A moment bootstrap for the spinless t–V model on the two-leg ladder at n = 1/2

Spinless fermions move on an infinite one-dimensional lattice with sites A and B in each cell. Each cell's bonds, with the far end's cell offset in brackets, are of two types:
  α (legs): A–A(1), B–B(1), with t = 1
  β (rungs): A–B, with t = 2
Each site has three bonds.

  H = Σ_bonds [−t T_ij + V q_i q_j],

with T_ij = c†_i c_j + h.c. and q_i = n_i − ½. Here V = 2. There are n = 1/2 fermions per site, or 1 per cell, and e is the ground-state energy per site. Which families of operators raise the lower bound on e most?

Bounds on e are rounded outwards (lower ones down, upper ones up), and a tiny safety margin can shift even round values. Gaps and percentages come from the rounded bounds.

For any operators O_a, the matrix ⟨O_a† O_b⟩ is positive semidefinite. The expectation values (moments) of a ground state averaged over the symmetries of H, particle–hole included, obey this. So the least energy of all symmetric moments that do, and that have the given density, is a lower bound, which a sum of squares certifies. Sites are named by position, so B1 is site B of cell 1. The equation of motion
  [c(A1), H] = −[c(A0) + c(A2)] − 2 c(B1) + 2 [q(A0) + q(B1) + q(A2)] c(A1)
suggests which O to try.

Positive density matrices on single bonds, kept throughout, give e ≥ −2.75001. At that optimum the amplitudes g = ⟨c†_i c_j⟩ around a site have Σg² = 3 × 0.500² ≈ 0.750, above Pauli's limit ⟨n⟩(1 − ⟨n⟩) = 0.500 × 0.500 ≈ 0.250. Operators are taken from windows: those of radius 0 to 15, counted in bonds, around the sites A0 B0 A1 B1 A2 B2 A3 B3 hold 8, 12, 16, 20, …, 64 and 68 sites. Taking as O every c_i and c†_i in the largest window gives −1.75001.

Upper bounds come from trial states. Uncorrelated sites, filled at random, have energy 0. A Hartree–Fock state in a doubled cell (densities that differ by up to 0.63 on equivalent sites) gives e ≤ −1.29741. Matrix-product states of bond dimension 16 and 40 give e ≤ −1.32332 and −1.32333. A gap is the distance from a lower bound to −1.32333, relative to the energy 1.32333 gained over the uncorrelated sites.

Each round now tries every remaining family and keeps the best. One-site operators fill the window of radius 7, and the others that of radius 6, which has 46 bonds. Here a pair i, j is a bond; a triple i, j, k is any three connected sites; l is two bonds from i. Adjoints are included. The 6-site ρ is the density matrix of the sites A0 B0 A1 B1 A2 B2. A ground state also has ⟨[H, O]⟩ = 0, which is tried for number-conserving O of low degree whose equation needs no new moments. Each entry is the rise of the rounded lower bound, in percent of the distance 0.42668 from −1.75001 to the upper bound, and 0 stands for anything under 0.05.
family | new moments at first | round 1 | round 2 | round 3
{n_i, c†_i c_j} | 148 | 59.9 | 2.1 | kept
c_i c_j | 59 | 0 | 0 | 0
q_i c_j | 157 | 86.2 | 0.4 | 0
c_i c_j c_k | 98 | 0 | 0.6 | 0.2
c_i c_l | 86 | 0 | 0 | 0
q_i c_l | 234 | 0 | 0.1 | 0
6-site ρ | 81 | 95.8 | kept | kept
⟨[H, O]⟩ = 0 | 0 | no equations | 0 | 0
Once 6-site ρ is in, the gain from c_i c_j c_k grows from 0% to 0.6%. Most of what q_i c_j offered in round 1 is also supplied by 6-site ρ. Most of what {n_i, c†_i c_j} offered in round 1 is also supplied by 6-site ρ.

In the ladder each row adds to those above it. The last columns are some uncertified means at one optimum. Sums and limits use their unrounded values.
added | moments | largest matrix | seconds for this solve alone | lower bound | gap | T_ij on α | q_i q_j on α | T_ij on β | q_i q_j on β | Σg² | Pauli's limit
bonds only | 4 | 2 | <0.1 | −2.75001 | 108% | 1.000 | −0.250 | 1.000 | −0.250 | 0.750 | 0.250
c_i | 36 | 68 | <0.1 | −1.75001 | 32% | 0.041 | −0.250 | 0.959 | −0.250 | 0.231 | 0.250
6-site ρ | 117 | 68 | <0.1 | −1.34113 | 1.3% | 0.036 | −0.098 | 0.864 | −0.246 | 0.187 | 0.250
{n_i, c†_i c_j} | 251 | 129 | 0.4 | −1.33219 | 0.67% | 0.081 | −0.098 | 0.820 | −0.235 | 0.172 | 0.250
c_i c_j c_k | 332 | 129 | 0.6 | −1.33149 | 0.62% | 0.077 | −0.097 | 0.826 | −0.236 | 0.173 | 0.250
all the others at once | 968 | 276 | 6 | −1.33056 | 0.55% | 0.068 | −0.092 | 0.840 | −0.238 | 0.179 | 0.250

From the bound −1.33149 after round 3, leaving out 6-site ρ costs 0.07580; {n_i, c†_i c_j} costs 0.00703; c_i c_j c_k costs 0.00070; c_i costs next to nothing.

The gap 0.00723 of the best bound splits among the terms of H by the difference of their uncertified means:
term | coefficient per site | mean in the bound | in the best trial state | part of the gap
T_ij on α bonds | −1 | 0.0684 | 0.0393 | 0.0291
q_i q_j on α bonds | 2 | −0.0924 | −0.0810 | 0.0228
T_ij on β bonds | −1 | 0.8396 | 0.8783 | −0.0387
q_i q_j on β bonds | 1 | −0.2378 | −0.2438 | −0.0060

Result: −1.33056 ≤ e ≤ −1.32333, a gap of 0.55%. The best mean-field energy found, −1.29741, is too high by 0.02592 to 0.03315.